Two-sided bounds for a Dirac particle in the Yukawa potential

In the continuum in three dimensions (ħ = c = 1, unit mass), the radial Dirac equations are G′ + κG/r = (1 + E − V)F and F′ − κF/r = (1 − E + V)G, with V = −0.8e^(−0.02r)/r. The less singular solution is taken at r = 0. Bound the lowest level above −1 for κ = −1 (1s1/2), κ = −2 (2p3/2) and κ = 1 (2p1/2). Errors are relative to the binding energy 1 − E.

Bounds are rounded outwards (lower ones down, upper ones up). Errors come from the printed numbers.

Eliminating F shows that Q = ∫[(G′ + κG/r)²/(1 + E − V) + (1 − E + V)G²] dr vanishes on an eigenfunction. Its denominator is positive for E > −1, as V ≤ 0. Completing the square with any guess y(r) for −F/G gives Q ≥ ∫(1 + y²)(L − E)G² dr, where L = V + (1 − y² + y′ − 2κy/r)/(1 + y²). So E ≥ inf L. Since Q falls as E rises, any G with Q < 0 at a trial energy under 1 puts a level below it (Talman's minimax). Averages are taken in G². From a simple start, and with coefficients from convex optimization, each step adds the term that does best and can be rounded and proved in interval arithmetic, with near ties going to the shorter formula. A few of the others, picked by rank, are compared with it, using unrounded and uncertified optima. The tables give L at a few radii, the lower bound's error, and the time to round and prove it. Errors are measured from the middle of a validated node count's interval.

Take κ = −1 (1s1/2). As V ≥ −0.8/r, E ≥ √(1 − 0.8²) ≥ 0.600 (4.1%).
1. With y = 0.5, L = V + (0.75 + 1/r)/1.25 ≥ 0.6, tightest at r = ∞.
2. Adding r/(5 + r) removes 90% of the error. That gain would be 99% as large with e^(−0.2r) and 22% with r/√(0.04 + r²). With y = 0.502 − 0.0132r/(5 + r), y′ + 2y/r = 1.004/r − 0.0132(15 + 2r)/(5 + r)² and L ≥ 0.6142, tightest at r ≈ 0.76 and ∞.
3. Adding r e^(−0.2r) removes 97% of the error. That gain would be 96% as large with r/(25 + r²) and 36% with e^(−0.2r). With y = 0.5 − 0.0124r/(5 + r) + 0.00233r e^(−0.2r), y′ + 2y/r = 1/r − 0.0124(15 + 2r)/(5 + r)² + 0.000466(15 − r)e^(−0.2r) and L ≥ 0.615728, tightest at r ≈ 1.4.
4. Adding r/(4 + r²) removes 51% of the error. That gain would be 96% as large with r/√(4 + r²) and 21% with r/(0.5 + r). With y = 0.500004 − 0.0124r/(5 + r) + 0.0026r e^(−0.2r) − 0.00103r/(4 + r²), y′ + 2y/r = 1.000008/r − 0.0124(15 + 2r)/(5 + r)² + 0.00052(15 − r)e^(−0.2r) − 0.00103(12 + r²)/(4 + r²)² and L ≥ 0.615756, tightest at r ≈ 0.41 and 2.1.
A node count gives 0.61578284 < E < 0.61578285.
step | L(0.1) | L(0.5) | L(1.2) | L(2.3) | L(4) | error | time
1 | 0.616 | 0.616 | 0.616 | 0.616 | 0.615 | 4.1% | 10 ms
2 | 0.6284 | 0.6147 | 0.6147 | 0.6165 | 0.6187 | 0.41% | 0.1 s
3 | 0.615745 | 0.615752 | 0.615730 | 0.615794 | 0.616307 | 0.014% | 0.2 s
4 | 0.615788 | 0.615760 | 0.615772 | 0.615758 | 0.616057 | 0.0070% | 0.3 s
G = r e^(−1.1r) has ⟨V⟩ = −10648/12321 ≈ −0.86422 and ⟨1.1²/(1.646 − V)⟩ ≈ 0.50981, whose sum is below −0.354, so E ≤ 0.646 (7.9%). G = r^0.6 e^(−0.8r) has ⟨V⟩ ≈ −1.0508837713 and ⟨(0.4/r + 0.8)²/(1.615783 − V)⟩ ≈ 0.6666666429, whose sum is below −0.384217, so E ≤ 0.615783 (0.000040%). The Schrödinger equation gives about 0.6957, rest mass included, which these bounds exclude even without the node count.

Take κ = −2 (2p3/2). As V ≥ −0.8/r, E ≥ √(1 − (0.8/2)²) ≥ 0.9165 (22%).
1. With y = 0.209, L = V + (0.956319 + 0.836/r)/1.043681 ≥ 0.9162, tightest at r = ∞.
2. Adding r/(20 + r) removes 96% of the error. That gain would be 99% as large with e^(−0.05r). With y = 0.212 − 0.0231r/(20 + r), y′ + 4y/r = 0.848/r − 0.0924(25 + r)/(20 + r)² and L ≥ 0.93105, tightest at r ≈ 4.2 and ∞.
3. Adding r e^(−0.05r) removes 99% of the error. That gain would be 99% as large with e^(−0.1r). With y = 0.20875 − 0.0206r/(20 + r) + 0.000796r e^(−0.05r), y′ + 4y/r = 0.835/r − 0.0824(25 + r)/(20 + r)² + 0.0000398(100 − r)e^(−0.05r) and L ≥ 0.9316138, tightest at r ≈ 2.2 and 6.7.
A node count gives 0.931621401 < E < 0.931621402.
step | L(1) | L(3.2) | L(5.5) | L(8.6) | L(10) | error | time
1 | 0.9331 | 0.9321 | 0.9316 | 0.9311 | 0.9309 | 23% | 10 ms
2 | 0.93734 | 0.93123 | 0.93120 | 0.93196 | 0.93232 | 0.84% | 90 ms
3 | 0.9316395 | 0.9316158 | 0.9316152 | 0.9316196 | 0.9316331 | 0.011% | 0.2 s
G = r² e^(−0.43r) has ⟨V⟩ ≈ −0.1568887 and ⟨0.43²/(1.93182 − V)⟩ ≈ 0.0886996, whose sum is below −0.06818, so E ≤ 0.93182 (0.29%). G = r^1.83 e^(−0.397r) has ⟨V⟩ ≈ −0.1584481311 and ⟨(0.17/r + 0.397)²/(1.9316216 − V)⟩ ≈ 0.0900697086, whose sum is below −0.0683784, so E ≤ 0.9316216 (0.00029%).

Take κ = 1 (2p1/2).
1. With y = 0.24 − 1.54/(1 + r), y′ − 2y/r = −0.48/r + 1.54(2 + 3r)/(r(1 + r)²) and L ≥ 0.8892, tightest at r ≈ 1.7 and ∞.
2. Adding r/(2 + r) removes 88% of the error. That gain would be 91% as large with 1/(5 + r). With y = 0.9 − 2.6/(1 + r) − 0.685r/(2 + r), y′ − 2y/r = −1.8/r + 2.6(2 + 3r)/(r(1 + r)²) + 1.37(1 + r)/(2 + r)² and L ≥ 0.9073, tightest at r ≈ 1.0 and 4.3.
3. Adding r/√(0.25 + r²) removes 73% of the error. That gain would be 96% as large with e^(−r). With y = 0.55 − 2.464/(1 + r) − 0.5863r/(2 + r) + 0.2545r/√(0.25 + r²), y′ − 2y/r = −1.1/r + 2.464(2 + 3r)/(r(1 + r)²) + 1.1726(1 + r)/(2 + r)² − 0.509(1 + 8r²)/(1 + 4r²)^(3/2) and L ≥ 0.9091, tightest at r ≈ 4.0 and ∞.
A node count gives 0.909780 < E < 0.909781.
step | L(0.5) | L(1.9) | L(3.8) | L(6.6) | L(10) | error | time
1 | 1.0179 | 0.8897 | 0.9006 | 0.9063 | 0.9075 | 23% | 90 ms
2 | 0.9274 | 0.9089 | 0.9074 | 0.9084 | 0.9109 | 2.7% | 0.2 s
3 | 0.91321 | 0.90964 | 0.90912 | 0.91006 | 0.91187 | 0.75% | 0.5 s
G = r² e^(−0.56r) has ⟨V⟩ ≈ −0.208690 and ⟨(3/r − 0.56)²/(1.9172 − V)⟩ ≈ 0.125796, whose sum is below −0.0828, so E ≤ 0.9172 (8.2%). G = r^1.14 e^(−0.367r) has ⟨V⟩ ≈ −0.2422320 and ⟨(2.14/r − 0.367)²/(1.91048 − V)⟩ ≈ 0.1527093, whose sum is below −0.08952, so E ≤ 0.91048 (0.78%).

Without the node counts, the best bounds above put E(−2) − E(−1) between 0.315830 and 0.315866, and E(1) − E(−2) between −0.0226 and −0.0211, which fixes the sign of this spin–orbit splitting.